18 spin-polarized electrons on Haldane's sphere at 2l = 46 with V₁ and V₃ repulsion

N = 18 spin-polarized electrons share the 47 orbitals of one Landau level on a sphere, a finite shell with l = 23. That is one flux quantum below the value 2l = (5/2) N + 2 of the conjugate Read–Rezayi ν = 2/5 state. With n_m the number of pairs of angular momentum 2l − m (m odd), and Haldane's pseudopotentials V_m as coefficients,
H = n₁ + 0.75 n₃.
Bound the ground-state energy E.

Bounds are rounded outwards (lower ones down, upper ones up), and the certificate's constant down. Gaps come from the printed numbers, and the shares of the excess are rounded to sum to 100%.

The 23 numbers n_m ≥ 0 sum to 153. Spread evenly over the pair states they give 22.11, the mean energy of all 4.6×10¹² states. The occupations 11000000001111111100000000000000111111100000001 of the L_z orbitals give E ≤ 14.66. An unrestricted determinant (0.4 s) gives E ≤ 14.11. Gaps to the best upper bound are given as shares of the 8.00 gained below that mean.

Minimizing ⟨H⟩ over mean n_m, under conditions that every state obeys, bounds E from below. The rank-k density multipole has the square G_k = 18 + 2 Σ R_k(m) n_m ≥ 0, where the 6j symbol in R_k(m) = 47(−1)^m{23 23 46−m; 23 23 k} makes it a polynomial in x = (46 − m)(47 − m)/1104 − 1: R₁ = x, R₂ = (1104 x² + x − 368)/735.
The G_k with k ≤ 3 leave the bound at the trivial 0.
With G₁, …, G₄ alone, the minimum 0.05 has n₁ ≈ 0.0584, n₅ ≈ 60.87, n₁₉ ≈ 44.40, n₂₁ ≈ 31.45 and n₄₅ ≈ 16.23, where R₄ ≈ 0.085, −0.378, 0.049, −0.131, 0.982 and G₁ = G₂ = G₃ = G₄ = 0. Dually, with rounded multipliers, every V_m ≥ 0.0996 + 0.3842 R₁ + 0.5448 R₂ + 0.5089 R₃ + 0.2499 R₄, and Σ R_k n_m ≥ −9, so E ≥ 153·0.0996 − 9·1.6878 ≥ 0.04.
With G₁, …, G₅ alone, the minimum 3.37 has n₁ ≈ 3.37, n₅ ≈ 51.42, n₁₅ ≈ 16.14, n₁₇ ≈ 46.51, n₃₁ ≈ 8.62 and n₃₃ ≈ 26.94, where R₅ ≈ −0.161, −0.069, −0.176, −0.317, 0.417, 0.336 and G₁ = G₂ = G₃ = G₄ = G₅ = 0. Dually, again with rounded multipliers, every V_m ≥ 0.1315 + 0.3853 R₁ + 0.5216 R₂ + 0.5010 R₃ + 0.3223 R₄ + 0.1309 R₅, so E ≥ 153·0.1315 − 9·1.8611 ≥ 3.36.
With G₁, …, G₆ alone, the minimum 3.42 has n₁ ≈ 3.42, n₅ ≈ 51.25, n₁₅ ≈ 18.67, n₁₇ ≈ 43.39, n₃₁ ≈ 16.87, n₃₃ ≈ 18.28 and n₄₅ ≈ 1.12, where R₆ ≈ −0.337, 0.243, −0.256, −0.067, −0.361, −0.417, 0.962 and G₁ = G₂ = G₃ = G₄ = G₅ = G₆ = 0.
With G₁, …, G₁₀ alone, the minimum 3.74 has n₁ ≈ 3.74, n₅ ≈ 49.78, n₁₃ ≈ 12.45, n₁₅ ≈ 20.82, n₁₉ ≈ 26.24, n₂₁ ≈ 8.70, n₃₃ ≈ 25.59 and n₃₅ ≈ 5.69, where R₁₀ ≈ −0.357, −0.275, −0.237, −0.155, 0.256, 0.096, 0.205, −0.100 and G₁ = G₂ = G₃ = G₄ = G₅ = G₉ = G₁₀ = 0.
Each row gives the bound, and the multipole that its minimum violates most, both from unrounded n_m.
conditions | E ≥ | gap | worst multipole | time
G_k, k ≤ 3 | 0.00 | 176% | G₄ = −77 | 2 ms
G_k, k ≤ 4 | 0.05 | 176% | G₅ = −69 | 2 ms
G_k, k ≤ 5 | 3.37 | 134% | G₉ = −32 | 4 ms
G_k, k ≤ 6 | 3.42 | 134% | G₉ = −37 | 3 ms
G_k, k ≤ 8 | 3.42 | 134% | G₉ = −37 | 4 ms
G_k, k ≤ 10 | 3.74 | 130% | G₁₈ = −29 | 6 ms
G_k, k ≤ 12 | 4.14 | 125% | G₂₀ = −25 | 10 ms
G_k, k ≤ 16 | 4.14 | 125% | G₂₀ = −25 | 30 ms
G_k, k ≤ 20 | 4.57 | 119% | G₂₁ = −13 | 80 ms
G_k, k ≤ 28 | 4.90 | 115% | all ≥ 0 | 0.1 s

A rounded certificate for the full linear program subtracts
0.2138 G₁ + 0.2588 G₂ + 0.2195 G₃ + 0.1303 G₄ + 0.0475 G₅ + 0.0072 G₈ + 0.0215 G₉ + 0.0195 G₁₀ + 0.0067 G₁₁ + 0.0256 G₁₈ + 0.0428 G₁₉ + 0.053 G₂₀ + 0.0416 G₂₁ + 0.0236 G₂₂ + 0.0008 G₂₃ + 0.0014 G₂₆
from H, leaving the constant −20.04480 and pair energies ≥ 0.16299. So E ≥ 153·0.16299 − 20.04480 ≥ 4.89. The best trial state's excess of 9.22 over that sits, by unrounded values, in n₃ (26%), G₅ (14%), G₄ (9%), G₃ (9%), G₂₀ (7%) and G₂ (6%), with the other 29% in smaller terms. The unrounded certificate, which isn't printed, proves the stronger 4.90.

For cubic O, O†O + OO† has no three-body part, so it constrains the n_m too. Its positivity for O = a†a†a† (T1: 65 blocks up to 8×8, 0.1 s) gives 6.00 (gap 101%). Adding O = a†a†a (T2: 69 blocks up to 23×23, 0.7 s) gives 9.69 (gap 55%). In all, 9.69 ≤ E ≤ 14.11, with the lower bound from the run with T2, whose own certificate isn't printed.

The mean n_m for m ≤ 19 at each optimum, and the structure factor from all the unrounded n_m (uncertified):
m | x | spread evenly | linear program | + T1, T2 | best trial
1 | 0.88 | 12.88 | 4.91 | 7.36 | 9.07
3 | 0.71 | 12.31 | 0 | 3.12 | 6.71
5 | 0.56 | 11.75 | 39.92 | 25.16 | 13.33
7 | 0.41 | 11.18 | 9.88 | 12.85 | 15.01
9 | 0.27 | 10.62 | 5.55 | 12.35 | 14.46
11 | 0.14 | 10.05 | 1.41 | 8.08 | 11.71
13 | 0.02 | 9.48 | 0 | 3.89 | 8.41
15 | −0.10 | 8.92 | 17.82 | 6.26 | 6.86
17 | −0.21 | 8.35 | 11.03 | 9.96 | 6.64
19 | −0.32 | 7.78 | 18.41 | 10.02 | 6.75
G_k/18 for k = 1, …, 12, linear program: 0, 0, 0, 0, 0, 1.70, 3.82, 0, 0, 0, 0, 1.12.
+ T1, T2: 0.02, 0.06, 0.13, 0.24, 0.43, 2.51, 0.95, 0.58, 0.38, 0.35, 0.48, 0.67.
Best trial: 0.04, 0.12, 0.21, 0.36, 1.57, 1.14, 0.50, 0.56, 0.60, 0.68, 0.71, 0.75.

Adding ⟨H⟩ ≤ 14.11 and extremizing each quantity proves that every ground state has 1.88 ≤ ⟨n₁⟩ ≤ 12.76, 0.60 ≤ ⟨n₃⟩ ≤ 16.30, 0.80 ≤ ⟨G₅⟩ ≤ 50.54 and G₁ ≤ 18.9. As L(L + 1) = 552 G₁, its angular momentum is L ≤ 101, out of a possible 261.